Freezing one spin at a time: a lower bound for a square antiprism in the Hubbard model

The eight sites have one orbital each, and the 16 bonds are 1–2–…–8, 1–3, 1–7, 1–8, 2–4, 2–8, 3–5, 4–6, 5–7 and 6–8. The Hamiltonian is H = −t Σ hᵢⱼ + U Σ nᵢ↑nᵢ↓, where hᵢⱼ = Σσ (c†ᵢσ cⱼσ + h.c.) hops along a bond. Here t = 1 and U = 1, so energies are in units of t.

We bound E₀, the lowest energy of this finite lattice model with eight electrons, from below using only 8×8 matrices.

Bounds are rounded outwards (lower ones down, upper ones up, after a tiny safety margin that can shift even round values), unless marked “about”. Gaps and percentages come from the printed numbers.

The one-electron levels are −4, −1.414 (twice), 0, 1.414 (twice) and 2 (twice), so eight free electrons close a shell below a gap of 1.414. Minimizing the one-body part and the interaction separately gives about −13.66. From above, the best determinant found gives −11.6568 and a Lanczos vector of spin 0 over 4900 determinants gives E₀ ≤ −11.7525, a correlation energy of 0.0957.

Every multiplet has a state with four electrons of each spin. Write H = H↑ + H↓, where H↑ has the up spins' one-body terms and half of the interaction. The down electrons don't move in H↑ (a Falicov–Kimball model), so its minimum is found by freezing them on four sites, raising those by 0.5, and filling the lowest four levels. H↓ has the same minimum. There are 70 patterns, in 8 symmetry classes, and all were bounded in interval arithmetic in <0.01 s. A bond is cut if just one of its ends holds a frozen electron.

frozen on | equivalent patterns | bonds cut | moving electrons there | energy ≥
{1, 2, 5, 6} | 4 | 12 | 1.75 | −5.8920
{1, 2, 4, 5} | 8 | 10 | 1.76 | −5.8866
{1, 2, 3, 4} | 8 | 6 | 1.77 | −5.8856
{1, 2, 3, 5} | 16 | 8 | 1.78 | −5.8844
{1, 2, 3, 6} | 8 | 10 | 1.80 | −5.8799
{1, 2, 4, 6} | 16 | 10 | 1.82 | −5.8731
{1, 3, 5, 7} | 2 | 8 | 1.83 | −5.8723
{1, 3, 4, 6} | 8 | 10 | 1.86 | −5.8635

With {1, 2, 5, 6} frozen, the filled levels are −3.760, −1.351, −1 and 0.219, and the next is 1.500. No pattern cuts more than its 12 bonds. Before rounding, the filled levels add up to the table's first energy, so E₀ ≥ 2×(−5.8920) = −11.7840. That closes 98% of the distance from −13.66 to the upper bound and leaves 33% of the correlation energy. A term Σ wᵢ(nᵢ↑ − nᵢ↓) can be moved from one half to the other, but all sites are equivalent and the bound is concave in w, so that gains nothing. For other U and electron numbers N the same steps give:

U | N | a lowest pattern at w = 0 | bonds cut | E₀ ≥ | E₀ ≤ (determinant)
−4 | 8 | {1, 2, 5, 6} | 12 | −23.626 | −21.761
0.5 | 8 | {1, 2, 5, 6} | 12 | −12.689 | −12.656
2 | 8 | {1, 2, 5, 6} | 12 | −10.161 | −9.656
4 | 8 | {1, 2, 5, 6} | 12 | −7.626 | −5.660
8 | 8 | {1, 2, 5, 6} | 12 | −4.837 | −2.873
16 | 8 | {1, 2, 5, 6} | 12 | −2.769 | −1.481
1 | 2 | {1} | 4 | −7.888 | −7.874
1 | 4 | {1, 5} | 8 | −10.596 | −10.453
1 | 6 | {1, 3, 6} | 10 | −12.654 | −12.531
1 | 10 | {1, 2, 3, 5, 6} | 10 | −8.083 | −7.828
1 | 12 | {1, 2, 3, 4, 5, 7} | 6 | −3.630 | −3.499
1 | 14 | {1, 2, 3, 4, 5, 6, 7} | 4 | 1.999 | 2.001